The saturation field of the spin-1 Heisenberg bond-alternating chain with biquadratic exchange

Each cell n ∈ ℤ has spins aₙ and bₙ of length 1 (ħ = 1), and

H = H₀ − h Sᶻ_total, with H₀ = Σₙ [aₙ·bₙ + 0.5 [bₙ·aₙ₊₁ + (aₙ·bₙ)²] + 0.25 (bₙ·aₙ₊₁)²].

Bracket h_sat, the least h at which the polarized state is a ground state.

Upper bounds are rounded up.

The polarized state has ⟨H₀⟩ = 1 + 2 × 0.5 × 1 + 0.25 × 1 = 2.25 per cell. A magnon (one spin lowered by a step) of momentum k costs an eigenvalue of h + T, where the Hermitian matrix T has

T_aa = −1.5, T_bb = −1.5, T_ab = 1 + 0.5 e^(−ik).

With u = cos k, det(h + T) = h² − 3h − u + 1. This is h(h − 3) at k = 0 and (h − 2)(h − 1) at k = π. Over all k, the largest root in h occurs at k = 0. Below it a magnon lowers the energy, so h_sat ≥ h₁ = 3, where det(h + T) = −(u − 1).

From above, H is the sum of the translates of

K = a₁·b₁ + (1/2) [b₁·a₂ + (a₁·b₁)²] + (1/4) (b₁·a₂)² − h[(1/2) (aᶻ₁ + aᶻ₂) + bᶻ₁],

whose polarized state lies below all its states with 1, 2, 3 and 4 magnons beyond h ≈ 3.281, 2.160, 1.643 and 1.257 respectively (no larger number needs more than the highest of these), so h_sat ≤ 3.281. Adding to K the best terms that cancel between translates gives 3.00001.

So 3 ≤ h_sat ≤ 3.00001, which is within 0.00001 of h₁. The upper bound comes from K with the best terms added, by a separate certificate that is not printed.

With coupling g on (bₙ·aₙ₊₁)², the cluster a₁…a₃ confirms each h₁ as h_sat to 0.00001:

g | h₁ | reached at
each of 0.125, 0.375, 0.5, 0.75 and 1 | 3 | k = 0